A lower bound on the ²S energy of Fe¹⁹⁺ from three moments of the distance between electrons

In Fe¹⁹⁺, N = 7 electrons move around a fixed nucleus of charge Z = 26. In atomic units their nonrelativistic Hamiltonian is H = Σ h_i + Σ 1/r_ij, with h = −½∇² − Z/r and the second sum over the 21 pairs. We bound E, the lowest energy with total spin S = 1/2, orbital angular momentum L = 0 and even parity, in the continuum and not just in a basis set. H conserves those and the z components of S and L, so we fix them all. States and levels of H always mean those of this sector. Working is shown rounded, but the final bounds have been verified in interval arithmetic from the exact integrals. Bounds on E are rounded outwards, and the windows between them come from the printed numbers. Some other working uses unrounded values, so its last digits may not match, and a number printed as zero may only be small.

Shells and pairs
The levels of h are −Z²/2n², which is −338 for the K shell (1s) and −84.5 for the L shell (2s and 2p). Call everything orthogonal to them external, or X. There h ≥ −Z²/18 = −37.6. The lowest occupation of the shells is K²L⁵, with a one-electron energy of −(13/8)Z² = −1098.5. Its only ²S term comes from the configuration 1s² 2s 2p⁴.

The mean of any function of r₁₂ in a pair state is a combination of the direct and exchange radial integrals F^k and G^k of its k-th Legendre component. For Z = 1 these are:
integral | r₁₂ | 1/r₁₂ | 1/r₁₂²
F⁰(1s,1s) | 35/16 | 5/8 | 2/3
F⁰(1s,2s) | 1007/162 | 17/81 | 0.09007
G⁰(1s,2s) | −896/19683 | 16/729 | 512/10935
F⁰(1s,2p) | 2549/486 | 59/243 | 0.08833
G¹(1s,2p) | −896/2187 | 112/2187 | 256/3645
F⁰(2s,2s) | 2167/256 | 77/512 | 4/105
F⁰(2s,2p) | 2001/256 | 83/512 | 17/420
G¹(2s,2p) | −837/256 | 45/512 | 3/56
F⁰(2p,2p) | 1815/256 | 93/512 | 11/210
F²(2p,2p) | −165/256 | 45/512 | 2/21

They scale as 1/Z, Z and Z². Here are the pair states at Z = 26, with the mean number of pairs that the ²S term has in each.
pair | number | integrals | ⟨r₁₂⟩ | ⟨1/r₁₂⟩ | ⟨1/r₁₂²⟩
1s² ¹S | 1 | F⁰ | 0.08413 | 16.25 | 450.7
1s2s ¹S | 1/2 | F⁰ + G⁰ | 0.2373 | 6.027 | 92.54
1s2s ³S | 3/2 | F⁰ − G⁰ | 0.2408 | 4.886 | 29.23
1s2p ¹P° | 2 | F⁰ + (1/3)G¹ | 0.1965 | 6.757 | 75.54
1s2p ³P° | 6 | F⁰ − (1/3)G¹ | 0.2070 | 5.869 | 43.88
2s² ¹S | 0 | F⁰ | 0.3256 | 3.910 | 25.75
2s2p ¹P° | 1 | F⁰ + (1/3)G¹ | 0.2587 | 4.977 | 39.43
2s2p ³P° | 3 | F⁰ − (1/3)G¹ | 0.3425 | 3.453 | 15.29
2p² ¹S | 4/3 | F⁰ + (2/5)F² | 0.2628 | 5.637 | 61.16
2p² ³P | 3 | F⁰ − (1/5)F² | 0.2776 | 4.266 | 22.53
2p² ¹D | 5/3 | F⁰ + (1/25)F² | 0.2717 | 4.814 | 37.98
The pairs 2s² ¹S and 2p² ¹S have the same symmetry. The element between them, −G¹(2s,2p)/√3, is 0.07260 for r₁₂ and −1.319 for 1/r₁₂.

The upper bound
Summed over the pairs, the repulsion is 16.25 + (1/2)·6.027 + (3/2)·4.886 + 2·6.757 + 6·5.869 + 4.977 + 3·3.453 + (4/3)·5.637 + 3·4.266 + (5/3)·4.814 = 119.0, so the hydrogenic state has the energy −979.5. With Z − q in place of Z in its orbitals, it has −(13/8)(Z² − q²) + 4.577(Z − q). That is least at q = 1.41, and gives E ≤ −982.7. Hydrogenic orbitals with the separate charges 25.6 for 1s, 24.2 for 2s and 22.9 for 2p, made orthogonal in order of n, give E ≤ −984.9.

A first lower bound
Bazley's inequality says that 1/r₁₂ ≥ Π(Π r₁₂ Π)⁻¹Π for any projector Π on pair states. For each pair we may choose Π according to where the other electrons are, since that commutes with everything that acts on the pair. Take Π to project on the KK, KL or LL pair states, whichever makes the number of K electrons 2. The resulting Hamiltonian conserves the occupation of the shells. With two K electrons, each pair within the K and L shells keeps a repulsion of 1/⟨r₁₂⟩. The exception is 2s² ¹S with 2p² ¹S, whose 2 × 2 matrix has to be inverted. That gives them 3.273 and 4.055, with −0.9044 between them. All other pairs keep nothing.

In K²L⁵ the repulsion kept is 11.89 + (1/2)·4.214 + (3/2)·4.152 + 2·5.090 + 6·4.831 + 3.865 + 3·2.919 + (4/3)·4.055 + 3·3.602 + (5/3)·3.681 = 94.4, which gives an energy of −1004.1. In K²L⁴X, the K and L electrons must have spin 0 or 1. Of such terms, 1s² 2s² 2p² with 1s² 2p⁴ ³P keeps the least repulsion, 11.89 + 4.214 + 3·4.152 + 5.090 + 3·4.831 + 3.273 + 3.865 + 3·2.919 + 3.602 = 67.6 in 1s² 2s² 2p², likewise 72.9 in 1s² 2p⁴, and −0.5 between them. The lower eigenvalue of that matrix is 67.6. In the same way, each other occupation that occurs in the sector has a floor under its energy.
occupation | one-electron energy ≥ | lowest term | repulsion kept | floor
K²L⁴X | −1051.6 | 1s² 2s² 2p² with 1s² 2p⁴ ³P | 67.6 | −984.0
K²L³X² | −1004.6 | 1s² 2s² 2p with 1s² 2p³ ²P° | 47.8 | −956.8
KL⁶ | −845.0 | – | 0 | −845.0
KL⁵X | −798.1 | – | 0 | −798.1
KL⁴X² | −751.1 | – | 0 | −751.1
L⁷ | −591.5 | – | 0 | −591.5
L⁶X | −544.6 | – | 0 | −544.6
L⁵X² | −497.6 | – | 0 | −497.6
Of the remaining occupations that symmetry doesn't rule out, K²L²X³ has the lowest floor, −926.0.
Every floor is higher, so E ≥ −1004.2.

Spending the spare energy
The other occupations have energy to spare, and we can trade it for more repulsion in the lowest one. Write V = 1/r₁₂, W = Π(Π r₁₂ Π)⁻¹Π and Q = 1 − Π. Bazley's inequality loses Δ = ΠVΠ − W. For any operator Y, expanding (1 − r₁₂Y)†V(1 − r₁₂Y) ≥ 0 gives V ≥ Y + Y† − Y†r₁₂Y. With Y = (1 − τ)W + τVΠ, that is V ≥ ΠVΠ − (1 − τ)²Δ + τ(QVΠ + ΠVQ). The last term takes the pair out of Π, and we remove it by completing a square with any κ > 0:
V ≥ ΠVΠ − (1 − τ)²Δ − τ²σ²/κ − κQ, where σ² = ΠV²Π − (ΠVΠ)².
The best τ is Δκ/(Δκ + σ²), which recovers τΔ. In return, a pair that is outside Π now attracts with strength κ. We use this only where the other electrons' shells are those of K²L⁵ less a pair in Π, with its own κ and τ for KK, KL and LL pairs, and keep Bazley's inequality elsewhere.

For example, 1s2p ³P° has Δ = 5.869 − 1/0.2070 = 1.04 and σ² = 43.88 − 5.869² = 9.44. For small κ a class of pairs recovers about κΔ²/σ². Summed over the pairs:
pairs | Δ | σ² | Δ²/σ²
KK | 4.36 | 187 | 0.10
KL | 11.6 | 153 | 0.88
LL | 8.70 | 99.3 | 0.76

Each other occupation pays for every pair whose removal leaves the same shells as removing a pair from K²L⁵. Its spare energy, the height of its floor above −1004.1, has to cover both that payment and the gain in the bound.
occupation | spare energy | payment
K²L⁴X | 20.2 | 2κ_KL + 4κ_LL
K²L³X² | 47.3 | κ_LL
KL⁶ | 159.1 | 6κ_KK + 15κ_KL
KL⁵X | 206.1 | κ_KK + 5κ_KL
KL⁴X² | 253.0 | κ_KL
L⁷ | 412.6 | 21κ_KK
L⁶X | 459.6 | 6κ_KK
L⁵X² | 506.5 | κ_KK

The occupation with the least to spare for each payment is K²L⁴X. A unit of its spare energy buys at first 0.88/2 = 0.44 from KL pairs or 0.76/4 = 0.19 from LL pairs. It pays nothing for KK pairs, so only the other occupations limit κ_KK. We optimize the prices in several forms, to two digits, and note which occupation has the least left over.
form | κ_KK | κ_KL | κ_LL | least left over | gain
all equal | 2.7 | 2.7 | 2.7 | K²L⁴X | 3.9
only KK pairs | 19 | 0 | 0 | L⁷ | 1.3
only KK and KL pairs | 6.6 | 7.6 | 0 | K²L⁴X | 4.8
only KK and LL pairs | 19 | 0 | 4.1 | K²L⁴X | 3.6
all free | 13 | 5 | 1.2 | K²L⁴X | 5.0

The proof
KK pairs: σ²/κ is 187/13 = 14.4, so take τ = 0.23 ≈ 4.36/(4.36 + 14.4). The loss is 0.77²·4.36 + 0.23²·14.4 = 3.35.
KL pairs: σ²/κ is 153/5 = 30.5, so take τ = 0.27 ≈ 11.6/(11.6 + 30.5). The loss is 0.73²·11.6 + 0.27²·30.5 = 8.39.
LL pairs: σ²/κ is 99.3/1.2 = 82.8, so take τ = 0.10 ≈ 8.70/(8.70 + 82.8). The loss is 0.90²·8.70 + 0.10²·82.8 = 7.88.
So K²L⁵ keeps a repulsion of 119.0 − 19.6 = 99.4, for an energy of −999.1. After paying, the lowest other floors are −984.0 − 2·5 − 4·1.2 = −998.8 for K²L⁴X, −845.0 − 6·13 − 15·5 = −998.0 for KL⁶ and −956.8 − 1.2 = −958.0 for K²L³X².

Result
−999.2 ≤ E ≤ −984.9. The window of 14.3 is 12% of the hydrogenic state's repulsion, where Bazley's inequality alone left 19.3.